Three-photon Rabi model with a Kerr term: lowest level of a sector

A doublet (σz = ±1, σ₊ = σ₋† = |↑⟩⟨↓|) couples to an untruncated oscillator a. In units of a's quantum,
H = a†a + 0.1σz + 0.2a†²a² + 0.15(a³ + a†³)(σ₊ + σ₋).
Enclose the lowest energy E among the states that H connects to |0,↑⟩ (no quanta).

Bounds are rounded outwards (lower ones down, upper ones up). Gaps, misses and percentage errors come from the printed numbers.

a³σ₋ annihilates |0,↑⟩, and a†³σ₋ and a†³σ₊ alternately generate |0,↑⟩, |3,↓⟩, |6,↑⟩, |9,↓⟩, |12,↑⟩, …. In this chain d(n) = ⟨n|H|n⟩ and β(n) = ⟨n−1|H|n⟩², counting sites from 0.
|6j,↑⟩: d(2j) = 6j + 0.1 + 0.2(6j)(6j−1) = 7.2j² + 4.8j + 0.1, β(2j) = 0.0225(6j)(6j−1)(6j−2).
|6j+3,↓⟩: d(2j+1) = (6j+3) − 0.1 + 0.2(6j+3)(6j+2) = 7.2j² + 12j + 4.1, β(2j+1) = 0.0225(6j+3)(6j+2)(6j+1).
Thus d = 0.1, 4.1, 12.1, 23.3, 38.5, 56.9, 79.3, 104.9, … and β = 0, 0.135, 2.7, 11.34, 29.7, 61.425, 110.16, 179.55, ….

For any weight q > 0, a link can lower the energy by at most qψ(n)² + (β/q)ψ(n−1)², by a completed square. So H ≥ diag R, with R(n) = d(n) − q(n) − β(n+1)/q(n+1) and q(0) = 0. The weights q(2j) = 0.2(6j)(6j−1) and q(2j+1) = 0.2(6j+3)(6j+2) give
R(2j) = 7.2j² + 4.8j + 0.1 − 0.2(6j)(6j−1) − 0.1125(6j+1) = 5.325j − 0.0125,
R(2j+1) = 7.2j² + 12j + 4.1 − 0.2(6j+3)(6j+2) − 0.1125(6j+4) = 5.325j + 2.45.
So R = −0.0125, 2.45, 5.3125, 7.775, 10.6375, … and E ≥ R(0) = −0.0125.

Now keep sites 0 to 3 exact. Beyond site 3, R(n) ≥ R(4) = 10.6375 ≥ x = 0.0643, so there the pivots of H − x, eliminated inwards by p(n) = d(n) − x − β(n+1)/p(n+1), are at least q(n). From q(4) = 26.4, rounding down:
p(3): 23.2357 − 29.7/26.4 → 22.1107
p(2): 12.0357 − 11.34/22.1107 → 11.5228
p(1): 4.0357 − 2.7/11.5228 → 3.8013
p(0): 0.0357 − 0.135/3.8013 → 0.0001
All are positive, so E ≥ 0.0643. The state ψ = (500, −48, 7, −1) has Σψ² = 252354 and Σdψ² = 25000 + 9446.4 + 592.9 + 23.3 = 35062.6, and the links subtract 2(24000√0.135 + 336√2.7 + 7√11.34) ≥ 18787, so ⟨H⟩ ≤ (35062.6 − 18787)/252354 ≤ 0.0645.

The coupling lowers the level by S = d(0) − E ≈ 0.0355. Each row is a separate certificate, whose pivots keep more digits than the worked ones.
last site kept | lower (pivots) | upper (chain cut there) | gap/S | time
1 | 0.0623 | 0.0666 | 0.12 | 5 ms
2 | 0.06443 | 0.06458 | 0.0042 | 6 ms
3 | 0.0644848 | 0.0644896 | 1.4e-4 | 5 ms
4 | 0.06448622 | 0.06448636 | 3.9e-6 | 6 ms
5 | 0.0644862565 | 0.0644862597 | 9.0e-8 | 6 ms

The bound −0.0125 misses by 217% of S, of which 31% is ⟨R⟩ − R(0) and 69% the dropped squares. Uncertified, ⟨a†a⟩ ≈ 0.0289 and ⟨σz⟩ ≈ 0.981.

Second-order perturbation theory about site 0 gives 0.1 − 0.135/4 ≈ 0.066250, which is too high by 5.0% of S. Fourth order adds (0.135/4²)(0.135/4 − 2.7/12) ≈ −0.001614, and the sum, 0.064636, is too high by 0.42% of S. Without the even links (rotating-wave approximation) the lowest level is in the pair |0,↑⟩, |3,↓⟩, at 2.1 − √(2² + 0.135) ≈ 0.06653, which is too high by 5.8% of S.

With the couplings scaled by λ, new round weights, and the miss and S taken from each row's upper bound:
λ | bound from the least R | E | its miss/S
0.25 | 0.09062 | [0.09788, 0.09789] | 345%
0.5 | 0.06250 | [0.09145, 0.09146] | 339%
1.5 | −0.2375 | [0.0139, 0.0140] | 292%
2 | −0.350 | [−0.076, −0.075] | 157%
3 | −2.20 | [−1.05, −1.04] | 102%